Slicing a valley into transverse oscillators

(a) A particle in two dimensions has H = −∇² + V with V = 3x⁴ + x + (x² + 1/2)²y² (ħ²/2m = 1). E₀ is its lowest energy. Bound E₀ from below by solving for y at fixed x, and from above by a trial state.
(b) As in (a), with V = 3x⁴ + 3x + (x² + 1/2)²y².
(c) As in (a), with V = 3x⁴ + 4x + (x² + 1/2)²y².

Bounds are rounded outwards (lower ones down, upper ones up). Gaps and percentages come from the rounded numbers as printed.

(a) At fixed x the y oscillator has energy at least x² + 1/2. So E₀ is at least the lowest level of a particle on the line, for which now V = 3x⁴ + x² + x + 1/2. For real W(x), integrating ‖ψ′ + Wψ‖² by parts gives H = A†A + U, with A = d/dx + W and U = V + W′ − W². As A†A ≥ 0, E₀ ≥ inf U, and a number lies under U if the difference can be written with no negative term.

With W = ax, U = 3x⁴ + (1 − a²)x² + x + a + 1/2, and inf U is largest near a = 1.47. For W = 3x/2,
  W′ = 3/2 and W² = 9x²/4
  U = 3x⁴ − 5x²/4 + x + 2
  U − 4/3 = 3x⁴ − 5x²/4 + x + 2/3 = 3(x² − 1/3)² + (3/4)(x + 2/3)² ≥ 0
so E₀ ≥ 4/3 > 1.33.

With W = bx + a, U = 3x⁴ + (1 − b²)x² + (1 − 2ab)x − a² + b + 1/2, and inf U is largest near a = 0.292 and b = 1.71. For W = 7x/4 + 1/4,
  W′ = 7/4 and W² = 49x²/16 + 7x/8 + 1/16
  U = 3x⁴ − 33x²/16 + x/8 + 35/16
  U − 26/15 = 3x⁴ − 33x²/16 + x/8 + 109/240 = 3(x² − 3/8)² + (3/16)(x + 1/3)² + 11/960 ≥ 0
so E₀ ≥ 26/15 > 1.73.

Upper bound, in the plane. Under ψ², let x and y be independent Gaussians with variances α and β, and means x₀ and 0. The Gaussian has ⟨H⟩ = 1/(4α) + 1/(4β) + 3x₀⁴ + 18x₀²α + 9α² + x₀ + β(x₀⁴ + 6x₀²α + x₀² + 3α² + α + 1/4), and α = 1/5, β = 3/5 and x₀ = −1/10 give E₀ ≤ 5/4 + 5/12 + 2963/10000 + 17763/50000 < 2.32.

So 1.73 ≤ E₀ ≤ 2.32, a gap of 23% of the zero-point energy (2.58). Numerically (uncertified) E₀ ≈ 2.257. On the same scale the lower bounds 1.33 and 1.73 miss it by 36% and 20%, and the upper by 2.4%. The problem on the line has its level near 2.217, so slicing causes 7.6% of the best lower bound's miss.

(b) At fixed x the y oscillator has energy at least x² + 1/2. So E₀ is at least the lowest level of a particle on the line, for which now V = 3x⁴ + x² + 3x + 1/2.

With W = ax², U = (3 − a²)x⁴ + x² + (2a + 3)x + 1/2, and inf U is largest near a = −1.50. For W = −x²,
  W′ = −2x and W² = x⁴
  U = 2x⁴ + x² + x + 1/2
  U − 1/4 = 2x⁴ + x² + x + 1/4 = (x + 1/2)² + 2x⁴ ≥ 0
so E₀ ≥ 1/4 = 0.25.

With W = bx + a, U = 3x⁴ + (1 − b²)x² + (3 − 2ab)x − a² + b + 1/2, and inf U is largest near a = 0.789 and b = 1.90. For W = 2x + 3/4,
  W′ = 2 and W² = 4x² + 3x + 9/16
  U = 3x⁴ − 3x² + 31/16
  U − 19/16 = 3x⁴ − 3x² + 3/4 = 3(x² − 1/2)² ≥ 0
so E₀ ≥ 19/16 > 1.187.

With W = kx² + bx + a, U = (3 − k²)x⁴ − 2bkx³ + (−2ak − b² + 1)x² + (−2ab + 2k + 3)x − a² + b + 1/2, and inf U is largest near a = 0.628, b = 1.53 and k = −0.775. For W = −4x²/5 + 7x/5 + 3/5,
  W′ = 7/5 − 8x/5 and W² = 16x⁴/25 − 56x³/25 + x² + 42x/25 + 9/25
  U = 59x⁴/25 + 56x³/25 − 7x/25 + 77/50
  U − 3/2 = 59x⁴/25 + 56x³/25 − 7x/25 + 1/25 = (59/25)(x² + 28x/59 − 1/8)² + 69x²/1180 + 1/320 ≥ 0
so E₀ ≥ 3/2 = 1.5.

Upper bound, in the plane. The Gaussian has ⟨H⟩ = 1/(4α) + 1/(4β) + 3x₀⁴ + 18x₀²α + 9α² + 3x₀ + β(x₀⁴ + 6x₀²α + x₀² + 3α² + α + 1/4), and α = 1/5, β = 3/5 and x₀ = −3/10 give E₀ ≤ 5/4 + 5/12 − 1917/10000 + 23283/50000 < 1.941.

So 1.500 ≤ E₀ ≤ 1.941, a gap of 13% of the zero-point energy (3.27). Numerically (uncertified) E₀ ≈ 1.8527. On the same scale the lower bounds 0.250, 1.187 and 1.500 miss it by 49%, 20% and 11%, and the upper by 2.7%. The problem on the line has its level near 1.8046, so slicing causes 14% of the best lower bound's miss.

(c) At fixed x the y oscillator has energy at least x² + 1/2. So E₀ is at least the lowest level of a particle on the line, for which now V = 3x⁴ + x² + 4x + 1/2.

With W = ax², U = (3 − a²)x⁴ + x² + (2a + 4)x + 1/2, and inf U is largest near a = −1.73. For W = −3x²/2,
  W′ = −3x and W² = 9x⁴/4
  U = 3x⁴/4 + x² + x + 1/2
  U − 1/4 = 3x⁴/4 + x² + x + 1/4 = (x + 1/2)² + 3x⁴/4 ≥ 0
so E₀ ≥ 1/4 = 0.25.

With W = kx² + bx + a, U = (3 − k²)x⁴ − 2bkx³ + (−2ak − b² + 1)x² + (−2ab + 2k + 4)x − a² + b + 1/2, and inf U is largest near a = 0.829, b = 1.47 and k = −0.956. For W = −x² + 7x/5 + 4/5,
  W′ = 7/5 − 2x and W² = x⁴ − 14x³/5 + 9x²/25 + 56x/25 + 16/25
  U = 2x⁴ + 14x³/5 + 16x²/25 − 6x/25 + 63/50
  U − 37/30 = 2x⁴ + 14x³/5 + 16x²/25 − 6x/25 + 2/75 = 2(x² + 7x/10 − 1/10)² + (3/50)(x + 1/3)² ≥ 0
so E₀ ≥ 37/30 > 1.23.

Upper bound, in the plane. The Gaussian has ⟨H⟩ = 1/(4α) + 1/(4β) + 3x₀⁴ + 18x₀²α + 9α² + 4x₀ + β(x₀⁴ + 6x₀²α + x₀² + 3α² + α + 1/4), and α = 3/16, β = 1/2 and x₀ = −3/8 give E₀ ≤ 4/3 + 1/2 − 2661/4096 + 3529/8192 = 39677/24576 < 1.62.

So 1.23 ≤ E₀ ≤ 1.62, a gap of 11% of the zero-point energy (3.59). Numerically (uncertified) E₀ ≈ 1.513. On the same scale the lower bounds 0.25 and 1.23 miss it by 35% and 7.9%, and the upper by 3.0%. The problem on the line has its level near 1.460, so slicing causes 19% of the best lower bound's miss.